Stark shift of ClOBr at 40 kV/cm

Treat ClOBr as a rigid rotor with principal axes a, b and c, ignoring nuclear spin. Its calculated dipole (B3LYP/def2-TZVPPD) is 0.44 D along the a axis and 0.68 D along the b axis. With no angular momentum about the field, a state is a function of the field's direction n = (x, y, z) in the frame (a, b, c). In GHz, with its rounded rotational constants, a coupling of 0.5034 per D·kV/cm and L = −i n×∇ on the unit sphere,

H = 39.6 L_x² + 2.27 L_y² + 2.15 L_z² − 8.9x − 13.7y.

Bound its lowest eigenvalue E, and how well 40 kV/cm orients the dipole. All claims are about this model, not about experiment.

Bounds, including derived ones and any figure marked "at least", are rounded outwards (lower ones down, upper ones up), and the field term's minimum is rounded down. Gaps and percentages come from the printed bounds.

The field term alone gives E ≥ −16.3371. To use the kinetic energy, take Barta's bound E ≥ min Hψ/ψ with ψ = exp(k·n). The linear part of this local energy is (4.42k_x − 8.9)x + (41.75k_y − 13.7)y, when k_z = 0, and the rest is −39.6(n×k)_x² − 2.27(n×k)_y² − 2.15(n×k)_z². Cancelling the linear part, with k ≈ (2.01, 0.328, 0), proves E ≥ −13.47. The better choice k = (0.8, 0.27, 0) has

Hψ/ψ ≈ −5.364x − 2.428y − 0.157x² + 0.929xy − 1.376y² − 4.34z².

Add 4.34(x² + y² + z² − 1), which is zero, and complete the squares:

4.183(x + 0.111y − 0.6411)² + 2.912(y − 0.3145)² + 0.00036z² − 6.348.

Done in exact fractions, this gives E ≥ −6.35.

From above, k = (1.2, 0.3, 0) has |⟨n⟩| = coth 2|k| − 1/(2|k|) = 0.610075, with |k| = 1.23693, and energy (0.610075/1.23693)(2.21·1.2² + 20.875·0.3² − 8.9·1.2 − 13.7·0.3). Hence E ≤ −4.798.

For a convergent ladder, keep the spherical harmonics up to J, and within the rest replace the field term by its minimum, about −16.3371. That lowers H and leaves only shell J + 1 coupled; higher shells lie above 2.15(J + 2)(J + 3) − 16.3371. At J = 0 the coupled levels solve E = −8.9²/[3(−11.92 − E)] − 13.7²/[3(25.41 − E)], the rest of shell 1 lies at 25.53, and the bound is the least of all these.

J | lower | Ritz (upper) | gap/|E| | time
0 | −15 | 0 | 309% | 4 ms
1 | −6.7 | −4.3 | 49% | 4 ms
2 | −4.858 | −4.834 | 0.49% | 5 ms
3 | −4.85104 | −4.85083 | 0.0043% | 7 ms
4 | −4.8510020 | −4.8510005 | 3.1×10⁻⁵% | 6 ms
5 | −4.8510017 | −4.8510016 | 2.1×10⁻⁶% | 7 ms

So the exponentials miss E by 31% from below and 1.1% from above, and the ladder passes them at J = 2 and J = 2. Second-order perturbation theory, −(8.9²/4.42 + 13.7²/41.75)/3 = −7.47, is too low by at least 2.6. Harmonic libration about the field, with quanta 8.381 and 30.53, gives half their sum less 16.3371, or 3.118, too high by at least 7.9. Taken alone, the dipole along a gives [−3.8062, −3.8061] and the dipole along b gives [−1.4853, −1.4852]; their sum is too low by at least 0.44.

E is concave in the field, and its slope against the relative field is −√(8.9² + 13.7²)⟨cos⟩, for the angle between dipole and field. At 39.6 and 40.4 kV/cm it is at least −4.77665 and −4.92563, against at most −4.851 midway. So (−4.77665 + 4.851)/0.01 ≤ √(8.9² + 13.7²)⟨cos⟩ ≤ (−4.851 + 4.92563)/0.01, and for ClOBr ⟨cos⟩ lies in [0.4550, 0.4569]. The last Ritz state has ⟨n⟩ = (0.599, 0.155, 0), uncertified, for a dipole along (0.545, 0.839, 0). The next eigenvalue of this H, 4.42 above E without a field, lies in [4.385120, 4.385121] by the last row's matrices, which is 9.23612 to 9.23613 above it.

Gaps and ratios use the printed bounds unless stated. Intermediate decimals and uncertified values are each rounded from full precision, but the libration estimate uses the printed ones. The comparisons with E use the table's best bounds, which are tighter than the worked exponentials'.